Slowest relaxation of a stirred mixture of 4 species

N particles react by
2A ⇌ 2B, k = 9 forward, 4 back
A + B ⇌ 2B, k = 3 forward, 2 back
A + C ⇌ A + D, k = 3 forward, 2 back
A + D ⇌ B + C, k = 1 forward, 1 back
B + C ⇌ B + D, k = 3 forward, 2 back
2C ⇌ 2D, k = 9 forward, 4 back
C + D ⇌ 2D, k = 3 forward, 2 back
at rates k·nn′/N, or k·n(n − 1)/N for like reactants. Bound the master equation's least nonzero decay rate Δ, over all compositions, as N → ∞.

All bounds are rounded outwards (lower ones down, upper ones up). The percentage width comes from the printed bounds.

Write dp/dt = −Hp/N. Detailed balance holds at A:B:C:D = 2:3:2:3, so H is similar to a sum of positive terms hᵢⱼ, one for each pair of particles. It conserves n(C) + n(D). Two particles: H = [[18,0,−8], [0,3,−4], [−18,−3,12]] on AA,AB,BB; H = [[3,−2,0,0], [−3,3,−1,0], [0,−1,4,−2], [0,0,−3,2]] on AC,AD,BC,BD; H = [[18,0,−8], [0,3,−4], [−18,−3,12]] on CC,CD,DD. So a pair term has norm at most 27.557.

Upper bounds. The fractions obey a′ = −18a² − 3ab − ad + 10b² + bc, b′ = 18a² + 3ab + ad − 10b² − bc, c′ = −3ac + 3ad − 4bc + 2bd − 18c² − 3cd + 10d², d′ = 3ac − 3ad + 4bc − 2bd + 18c² + 3cd − 10d². Near an equilibrium, linear observables are eigenfunctions up to an error of order 1/√N, so each nonzero eigenvalue x of the linearized dynamics is at least Δ. Among the species present, its matrix is minus the Jacobian. For absent species it is instead minus the rate matrix of one such particle in that background, which counts as lost when a reaction leaves two of them. A search for equilibria with low x gave these examples. By composition A:B:C:D,
2:3:0:0 has [[81,−54,0,0], [−81,54,0,0], [0,0,18,−12], [0,0,−18,12]]/5, x²(x − 6)(x − 27) = 0, so Δ ≤ 6.
0:0:2:3 has [[3,−2,0,0], [−3,2,0,0], [0,0,81,−54], [0,0,−81,54]]/5, x²(x − 1)(x − 27) = 0, so Δ ≤ 1.
2:3:12:18 has [[99,−66,−3,2], [−99,66,3,−2], [−18,12,504,−336], [18,−12,−504,336]]/35, x²(49x² − 1407x + 5538) = 0, so Δ ≤ 4.708.
2:3:2:3 has [[84,−56,−3,2], [−84,56,3,−2], [−3,2,99,−66], [3,−2,−99,66]]/10, x²(4x² − 122x + 923) = 0, so Δ ≤ (61 − √29)/4 ≤ 13.91.
2:3:4:6 has [[87,−58,−3,2], [−87,58,3,−2], [−6,4,180,−120], [6,−4,−180,120]]/15, x²(9x² − 267x + 1738) = 0, so Δ ≤ (89 − √969)/6 ≤ 9.646.

Lower bounds. H² sums products of pair terms that coincide (≥ 0), share one particle (T) or are disjoint (R ≥ 0). If T + tR ≥ κH for n particles and some fixed t, averaging over the n-subsets of N particles gives T + tR(n − 3)/(N − 3) ≥ κH(N − 2)/(n − 2). For large N the left side is at most H², so Δ ≥ κ/(n − 2). For n = 3, κ is the least generalized eigenvalue away from the zero mode. On the classes of connected states on which H acts, leaving out repeated spectra:
AAA,AAB,ABB,BBB: H = [[54,0,−8,0], [0,24,−4,−24], [−54,−6,18,−12], [0,−18,−6,36]], T = [[1944,0,−336,96], [0,522,−12,−672], [−2268,−18,510,−324], [324,−504,−162,900]], 2κ³ − 147κ² + 3243κ − 20460 = 0, κ = 10.88
AAC,AAD,ABC,ABD,BBC,BBD: H = [[24,−4,0,0,−8,0], [−6,24,−1,0,0,−8], [0,−2,10,−4,−4,0], [0,0,−6,8,−2,−4], [−18,0,−3,−1,20,−4], [0,−18,0,−3,−6,16]], T = [[246,−168,2,8,−112,64], [−252,246,−27,2,100,−80], [6,−54,79,−44,−56,48], [36,6,−66,55,6,−32], [−252,150,−42,3,236,−116], [216,−180,54,−24,−174,116]], 1496κ⁵ − 56851κ⁴ + 731312κ³ − 3809593κ² + 7289604κ − 3612084 = 0, κ = 0.7489
ACC,ACD,ADD,BCC,BCD,BDD: H = [[24,−2,−8,0,0,0], [−6,9,−8,−2,0,0], [−18,−6,18,0,−1,0], [0,−1,0,26,−2,−8], [0,0,−2,−6,9,−8], [0,0,0,−18,−6,16]], T = [[234,−30,−80,0,8,0], [−90,91,−84,−56,8,16], [−180,−63,186,18,−20,4], [0,−28,12,320,−34,−80], [36,12,−40,−102,89,−68], [0,18,6,−180,−51,128]], 580κ⁵ − 24034κ⁴ + 360882κ³ − 2227130κ² + 3451877κ + 9647184 = 0, κ = −1.346
That proves nothing.
For n = 4, t = 1, κ is the least generalized eigenvalue away from the zero mode. On the classes of connected states on which H acts, leaving out repeated spectra:
AAAA,AAAB,AABB,ABBB,BBBB: H = [[108,0,−8,0,0], [0,63,−4,−24,0], [−108,−9,42,−12,−48], [0,−54,−12,45,−24], [0,0,−18,−9,72]], T + R = [[9720,0,−960,96,384], [0,3834,−168,−1824,768], [−12960,−378,2820,−288,−3744], [1296,−4104,−288,2718,−1872], [1944,648,−1404,−702,4464]], κ = 27.21
the 8 states connected to AAAC: κ = 11.44
the 9 states connected to AACC: κ = 2.969
the 8 states connected to ACCC: κ = 0.4995
So Δ ≥ 0.249.

Lower bounds on Δ as n grows. Knabe's version uses only the n-particle gap ε and the pair term's norm, and the other columns are κ/(n − 2):
n | largest matrix | gap ε of H ≥ | Knabe (ε − 27.557)/(n − 2) | t = 0 | t = 1 | t = 100 | seconds
3 | 6 | 1.934 | none | fails (≈ −1.3) | fails (≈ −1.3) | fails (≈ −1.3) | 0.02
4 | 9 | 2.947 | none | 0.247 | 0.249 | 0.258 | 0.06
5 | 12 | 3.951 | none | 0.561 | 0.562 | 0.565 | 0.07
7 | 20 | 5.955 | none | 0.761 | 0.762 | 0.763 | 0.09
10 | 36 | 8.957 | none | 0.858 | 0.859 | 0.859 | 0.1
15 | 72 | 13.95 | none | 0.915 | 0.916 | 0.916 | 0.4
25 | 182 | 23.96 | none | 0.953 | 0.953 | 0.953 | 3

So 0.953 ≤ Δ ≤ 1, a width of 4.7% of the upper bound. A worst state (uncertified) at n = 25, t = 100 has mean composition 2:2:38:58%, against 0:0:40:60% for the best equilibrium above.